The magnetization curve of the spin-½ Heisenberg ladder with columnar dimerization

Each cell n ∈ ℤ has spins aₙ, bₙ, cₙ and dₙ of length ½ (ħ = 1), and

H = H₀ − h Sᶻ_total, with H₀ = Σₙ [−aₙ·cₙ − bₙ·dₙ + 2 (cₙ·aₙ₊₁ + dₙ·bₙ₊₁) + 0.5 (aₙ·bₙ + cₙ·dₙ)].

Bound M, the ground state's Sᶻ per cell, for h ≥ 0.

Bounds on energies, M and h are rounded outwards (lower ones down, upper ones up). Widths come from the printed bounds.

Let e(h) be the ground-state energy per cell. At h = 1.2, the translates of

K = −a₁·c₁ − b₁·d₁ + 2 c₁·a₂ + 2 d₁·b₂ + 0.5 a₂·b₂ + 0.5 c₁·d₁ − 1.2 aᶻ₂ − 1.2 bᶻ₂ − 1.2 cᶻ₁ − 1.2 dᶻ₁

add up to H. The lowest sectors of K begin at −3.158 for total Sᶻ = −1 (15 states), −3.266 for 0 (20), −3.291 for 1 (15) and −2.791 for 2 (6). So e(1.2) ≥ −3.291.

Below, L ≤ e comes in the same way from clusters of up to ten spins, with the best added operator that cancels between translates. These are separate certificates, which are not printed, and L(1.2) = −3.1473 improves on the bound from K. A matrix-product state with ⟨H₀⟩ ≤ ε and magnetization m (both rounded safely) gives e ≤ U = ε − hm, rounded up. Reversing all spins shows that M ≥ 0 for h > 0. A ground state at h is a trial state at h′, so (h′ − h)M ≤ U(h) − L(h′), and the best h′ on each side gives the last column. A cluster certificate proves M = 2 for h > 2.501.

h | ε | m | U | L | proved M
0 | −3.139 | 0 | −3.139 | −3.1473 | within ±0.0070
0.2 | −3.139 | 0 | −3.139 | −3.1473 | 0 to 0.0083
0.4 | −3.139 | 0 | −3.139 | −3.1473 | 0 to 0.011
0.6 | −3.139 | 0 | −3.139 | −3.1473 | 0 to 0.014
0.8 | −3.139 | 0 | −3.139 | −3.1473 | 0 to 0.021
1 | −3.139 | 0 | −3.139 | −3.1473 | 0 to 0.042
1.2 | −3.139 | 0 | −3.139 | −3.1473 | 0 to 0.17
1.4 | −2.8311 | 0.2294 | −3.1522 | −3.173 | 0.02 to 0.51
1.6 | −2.3914 | 0.5229 | −3.228 | −3.254 | 0.27 to 0.78
1.8 | −1.9164 | 0.8023 | −3.3605 | −3.384 | 0.53 to 1.06
2 | −1.5469 | 1 | −3.5469 | −3.572 | 0.81 to 1.26
2.2 | −0.9183 | 1.2986 | −3.7752 | −3.798 | 1.01 to 1.58
2.4 | −0.065 | 1.6689 | −4.0703 | −4.091 | 1.36 to 1.90
2.6 | 0.75 | 2 | −4.45 | −4.45 | 2

The trial energy −3.139 exceeds L(1.2) by at most 0.0083, so M ≤ 0.0083/(1.2 − h) below 1.2. For 0 < h ≤ 0.9, this keeps M within 0 to 0.028. The trial state at h = 0 has, averaged over n, ⟨aₙ·cₙ⟩ = 0.081, ⟨bₙ·dₙ⟩ = 0.081, ⟨cₙ·aₙ₊₁⟩ = −0.715, ⟨dₙ·bₙ₊₁⟩ = −0.715, ⟨aₙ·bₙ⟩ = −0.117 and ⟨cₙ·dₙ⟩ = −0.117.

At h = 0.6, the rows 0 and 1.2 give (−3.1473 + 3.139)/0.6 ≤ M ≤ (−3.139 + 3.1473)/0.6. That interval depends on the cluster (a run of sites in the order a₁, b₁, c₁, d₁, a₂, …) as follows. The row a₁…b₂ beats the −3.291 of K on the same cluster, because K has only simple weights and no other added operator.

best of up to three clusters of each length, by the sum of both L | L(0) | L(1.2) | M(0.6) | width, as a part of saturation | time
a₁…b₂ | −3.204 | −3.249 | 0 to 0.19 | 9.5% | 0.1 s
c₁…a₃ | −3.203 | −3.229 | 0 to 0.15 | 7.5% | 0.2 s
c₁…b₃ | −3.202 | −3.202 | 0 to 0.11 | 5.5% | 0.4 s
b₁…b₃ | −3.173 | −3.175 | 0 to 0.060 | 3.0% | 2 s
first table (up to 10 spins) | −3.1473 | −3.1473 | 0 to 0.014 | 0.70% | 7 s

The rounded table can't prove an exactly flat plateau, but it limits how wide one can be. A state of magnetization M has ⟨H₀⟩ ≥ L + hM for every row of the first table. To be a ground state it must lie at or below every trial energy, which is possible only between the fields listed here for chosen values of M.

M | ⟨H₀⟩ ≥ | lowest h | highest h
0 | −3.1473 | 0 | (−2.8311 + 3.1473)/0.2294 ≤ 1.38
1 | −1.572 | (−1.572 + 1.9164)/(1 − 0.8023) ≥ 1.74 | (−0.9183 + 1.572)/(1.2986 − 1) ≤ 2.19